The order of the low levels of He₃⁴⁺ (isosceles triangle with apex angle 75°, R = 1.25 bohr)

Two electrons move in the continuum around fixed nuclei: He(1) and He(3) are each a distance R from He(2), at an angle of 75°, where R = 1.25. In atomic units Ĥ = h₁ + h₂ + 1/r₁₂, with h = −∇²/2 − 2/r_He(1) − 2/r_He(2) − 2/r_He(3). Energies omit the nuclear repulsion, 2·4/1.25 + 4/1.522 ≈ 9.028. The point group is C2v, with He(1) at (0, 0.76, −0.33), He(2) at (0, 0, 0.66) and He(3) at (0, −0.76, −0.33). Levels are numbered 1¹A₁, 2¹A₁, … in each sector. How much of their order can be proved?

Bounds are rounded outwards (lower ones down, upper ones up). Gaps come from the printed numbers.

The states of h below −0.87 are counted by the eigenvalues above 1 of its Birman–Schwinger kernel. Expanding that in 1950 Sturmians, with a bound on the rest, shows that eigenvalue number 30 is at most 0.963, so there are only 29: 12×a₁ + 7×b₂ + 7×b₁ + 3×a₂. Gaussian orbitals |i⟩ approximate those, and 4×a₁ + 2×b₂ + a₂ + b₁ more allow for correlation. Bounds on their residuals prove h ≥ Σ eᵢ|i⟩⟨i| − 0.87(1 − P), where P projects on all 37. These are the main ones used below, with their radius about the centre of charge, their mean inverse distance from each kind of centre (which shows where they sit) and their e:

orbital | √⟨r²⟩ | ⟨1/r_He(1)⟩ | ⟨1/r_He(2)⟩ | e
1a₁ | 0.874 | 1.19 | 1.51 | −5.739
1b₂ | 1.12 | 1.48 | 0.81 | −4.350
2a₁ | 1.11 | 1.04 | 1.62 | −4.073
1b₁ | 1.42 | 0.75 | 0.81 | −2.927
3a₁ | 1.9 | 0.64 | 0.72 | −2.393
4a₁ | 1.9 | 0.75 | 0.58 | −2.191
2b₂ | 1.8 | 0.68 | 0.74 | −2.146

Without repulsion a configuration has its bare energy, the sum of its e. A state with an electron outside P is only known to lie above −5.739 − 0.87 = −6.609, a ceiling on every bound from these orbitals. Bazley's projection restores part of the repulsion: by Cauchy–Schwarz, 1/r₁₂ is at least the operator that is (Q r₁₂ Q)⁻¹ on a set Q of configurations and 0 elsewhere, so that replacement lowers every level. Here Q holds all 1369 products, and the true Ĥ in the same space gives upper bounds (22 s). Each gap is relative to the level's distance below the one-electron ion at −5.737.

level | leading configuration (uncertified) | its bare energy | lower | upper | gap
1¹A₁ | (1a₁)² 97% | −5.739 − 5.739 = −11.478 | −10.460 | −10.407 | 1.1%
1³B₂ | 1a₁ 1b₂ over 99% | −5.739 − 4.350 = −10.089 | −9.389 | −9.373 | 0.44%
1³A₁ | 1a₁ 2a₁ over 99% | −5.739 − 4.073 = −9.812 | −9.084 | −9.066 | 0.54%
1¹B₂ | 1a₁ 1b₂ 95% | −5.739 − 4.350 = −10.089 | −9.052 | −8.983 | 2.1%
2¹A₁ | 1a₁ 2a₁ 91% | −5.739 − 4.073 = −9.812 | −8.755 | −8.681 | 2.5%
1³B₁ | 1a₁ 1b₁ 98% | −5.739 − 2.927 = −8.666 | −8.013 | −7.986 | 1.2%
1¹B₁ | 1a₁ 1b₁ 96% | −5.739 − 2.927 = −8.666 | −7.911 | −7.846 | 3.1%
3¹A₁ | (1b₂)² 76% | −4.350 − 4.350 = −8.700 | −7.815 | −7.755 | 3.0%
2³B₂ | 1b₂ 2a₁ 99% | −4.350 − 4.073 = −8.423 | −7.744 | −7.725 | 0.96%
2³A₁ | 1a₁ 3a₁ 95% | −5.739 − 2.393 = −8.132 | −7.587 | −7.574 | 0.71%
2¹B₂ | 1b₂ 2a₁ 73% | −4.350 − 4.073 = −8.423 | −7.580 | −7.533 | 2.6%
4¹A₁ | 1a₁ 3a₁ 86% | −5.739 − 2.393 = −8.132 | −7.512 | −7.478 | 2.0%
3³A₁ | 1a₁ 4a₁ 94% | −5.739 − 2.191 = −7.930 | −7.372 | −7.347 | 1.6%
5¹A₁ | 1a₁ 4a₁ 50% | −5.739 − 2.191 = −7.930 | −7.338 | −7.274 | 4.2%
3³B₂ | 1a₁ 2b₂ 95% | −5.739 − 2.146 = −7.885 | −7.310 | −7.285 | 1.6%

The same calculation puts every other level at −7.246 or above, so exactly 8·1 + 7·3 = 29 states lie lower, counting each level's spin and spatial degeneracy. The proved order is 1¹A₁ < 1³B₂ < 1³A₁ < 1¹B₂ < 2¹A₁ < 1³B₁ < 1¹B₁ < 3¹A₁ < 2³B₂ < {2³A₁, 2¹B₂} < 4¹A₁ < 3³A₁ < {5¹A₁, 3³B₂}, with overlapping enclosures in braces. Repulsion puts 1³A₁ below 1¹B₂, although 1a₁ 2a₁ starts 0.277 above 1a₁ 1b₂.

Separate Temple–Lehmann bounds with correlated Gaussians narrow 1¹A₁ to [−10.4118449, −10.4118236], 1³B₂ to [−9.3748036, −9.3747777], 1³A₁ to [−9.0678721, −9.0678224], 2³B₂ to [−7.7293, −7.7271] and 3³B₂ to [−7.2965, −7.2904].

Where one configuration makes up at least half of both a triplet and a singlet of the same symmetry, the best of these enclosures test Hund's rule. The means are those of the pure configuration in each spin:

configuration | levels | ⟨r₁₂⟩ | ⟨1/r₁₂⟩ | singlet − triplet | lower level
1a₁ 1b₂ | 1³B₂, 1¹B₂ | 1.55, 1.09 | 0.726, 1.22 | [0.3227777, 0.3918036] | triplet
1a₁ 2a₁ | 1³A₁, 2¹A₁ | 1.50, 1.08 | 0.758, 1.27 | [0.3128224, 0.3868721] | triplet
1a₁ 1b₁ | 1³B₁, 1¹B₁ | 1.65, 1.45 | 0.702, 0.885 | [0.075, 0.167] | triplet
1b₂ 2a₁ | 2³B₂, 2¹B₂ | 1.60, 1.36 | 0.707, 1.01 | [0.1471, 0.1963] | triplet
1a₁ 3a₁ | 2³A₁, 4¹A₁ | 1.99, 1.92 | 0.590, 0.727 | [0.062, 0.109] | triplet
1a₁ 4a₁ | 3³A₁, 5¹A₁ | 1.95, 1.92 | 0.602, 0.673 | [0.009, 0.098] | triplet